Intermediate Hamiltonians for a two-Gaussian nucleon–nucleon potential

In the continuum in three dimensions, H = −41.5∇² + V(r), in MeV and fm, with V(r) = 200e^(−1.5r²) − 240e^(−0.6r²). Bound the lowest level E with ℓ = 0, by splitting off a solvable Coulomb Hamiltonian H₀ and projecting the rest on N functions. Errors, in brackets, are relative to the binding energy.

Bounds are rounded outwards (lower ones down, upper ones up), and the Sturmians' κ and Z in the safe direction. Errors come from the printed numbers.

Write H = H₀ + W with W > 0. By Cauchy–Schwarz, W ≥ Σ|i⟩(B⁻¹)ᵢⱼ⟨j| for any N functions, where Bᵢⱼ = ⟨i|1/W|j⟩. Bazley takes H₀'s lowest eigenstates, so the levels are bounded below by those of an N×N matrix, but capped at the first level of H₀ that is left out. Ritz's upper bound uses ⟨i|W|j⟩ in place of B⁻¹. Integrals and eigenvalues are enclosed in interval arithmetic, and errors are measured from the middle of a validated node count's interval. The tables give that matrix's lowest eigenvalue, the cap, and the resulting bounds.

For ℓ = 0, −18.786 < E < −18.785. The base potential −99/r leaves W = 99/r − 240e^(−0.6r²) + 200e^(−1.5r²). H₀'s levels begin −9801/166, −9801/664 and −1089/166, and its first two reduced radial functions are r e^(−99r/83) and (1 − 99r/166)r e^(−99r/166). In the first, ⟨1/W⟩ ≈ 0.0672453, whose inverse 14.8709 replaces ⟨W⟩ ≈ 58.3604. For N = 2, with normalized functions, B ≈ [[0.0672453, 0.00459353], [0.00459353, 0.0532465]] and B⁻¹ ≈ [[14.9591, −1.29051], [−1.29051, 18.8919]].
N | matrix's lowest | cap | lower | Ritz
1 | −44.17 | −9801/664 | −44.2 (135%) | −0.6 (97%)
2 | −44.12 | −1089/166 | −44.2 (135%) | −7.8 (58%)
3 | −44.104 | −9801/2656 | −44.2 (135%) | −8.2 (56%)
4 | −44.10 | −9801/4150 | −44.1 (135%) | −8.3 (56%)
6 | −44.09 | −9801/8134 | −44.1 (135%) | −8.4 (55%)

The deeper base −350/r, tuned for N = 6, has the levels −61250/83, −30625/166 and −61250/747. In its lowest state, ⟨1/W⟩ ≈ 0.001130471, whose inverse 884.587 replaces ⟨W⟩ ≈ 1418.58. For N = 2, with normalized functions, B ≈ [[0.001130471, −0.0005131332], [−0.0005131332, 0.005008018]] and B⁻¹ ≈ [[927.735, 95.0579], [95.0579, 209.420]].
N | matrix's lowest | cap | lower | Ritz
1 | 146.6 | −30625/166 | −185 (885%) | 681 (3730%)
2 | −18.460 | −61250/747 | −82.0 (337%) | −14.3 (24%)
3 | −19.98 | −30625/664 | −46.2 (146%) | −18.10 (3.6%)
4 | −19.98 | −2450/83 | −29.6 (58%) | −18.10 (3.6%)
6 | −19.98 | −1250/83 | −20.0 (6.5%) | −18.11 (3.6%)
The cap sets the lower bound on E at N = 1, 2, 3 and 4.

Bound Coulomb states are not complete, but the Sturmians Sₙ, which are r e^(−κr) times Laguerre polynomials orthonormal in the weight 1/r, are. With a base −Z/r, they make H₀ + 41.5κ² diagonal, with entries 83κ(n + 1) − Z for n = 0, 1, …. Projecting W on Sₙ/r then proves E ≥ −41.5κ² if that diagonal plus B⁻¹ is positive, and no omitted entry is negative. Any Z ≥ 94 keeps W positive, and Z is taken about as large as the omitted entries allow. The Ritz column uses its own κ, at which −41.5κ² is its result. For N = 1, κ = 0.786 and Z = 129 give the entries −63.762 and 1.476, and B⁻¹ ≈ 63.8296 lifts the first to 0.068. For N = 2, κ = 0.717 and Z = 178 give the entries −118.489, −58.978 and 0.533. Then B ≈ [[0.008405194, 0.0005665312], [0.0005665312, 0.006254573]], and the sum [[1.21588, −10.8427], [−10.8427, 101.887]] has determinant 6.3.
N | κ | Z | lower | Sturmian Ritz | time
1 | 0.786 | 129 | −25.7 (37%) | −12.1 (36%) | 80 ms
2 | 0.717 | 178 | −21.4 (14%) | −15.6 (17%) | 0.3 s
3 | 0.691 | 229 | −19.9 (5.9%) | −15.8 (16%) | 0.4 s
4 | 0.6807 | 282 | −19.23 (2.4%) | −17.0 (9.5%) | 0.5 s
6 | 0.6758 | 392 | −18.96 (0.93%) | −18.49 (1.6%) | 1.1 s
From below, three Sturmians beat the best result with six bound states.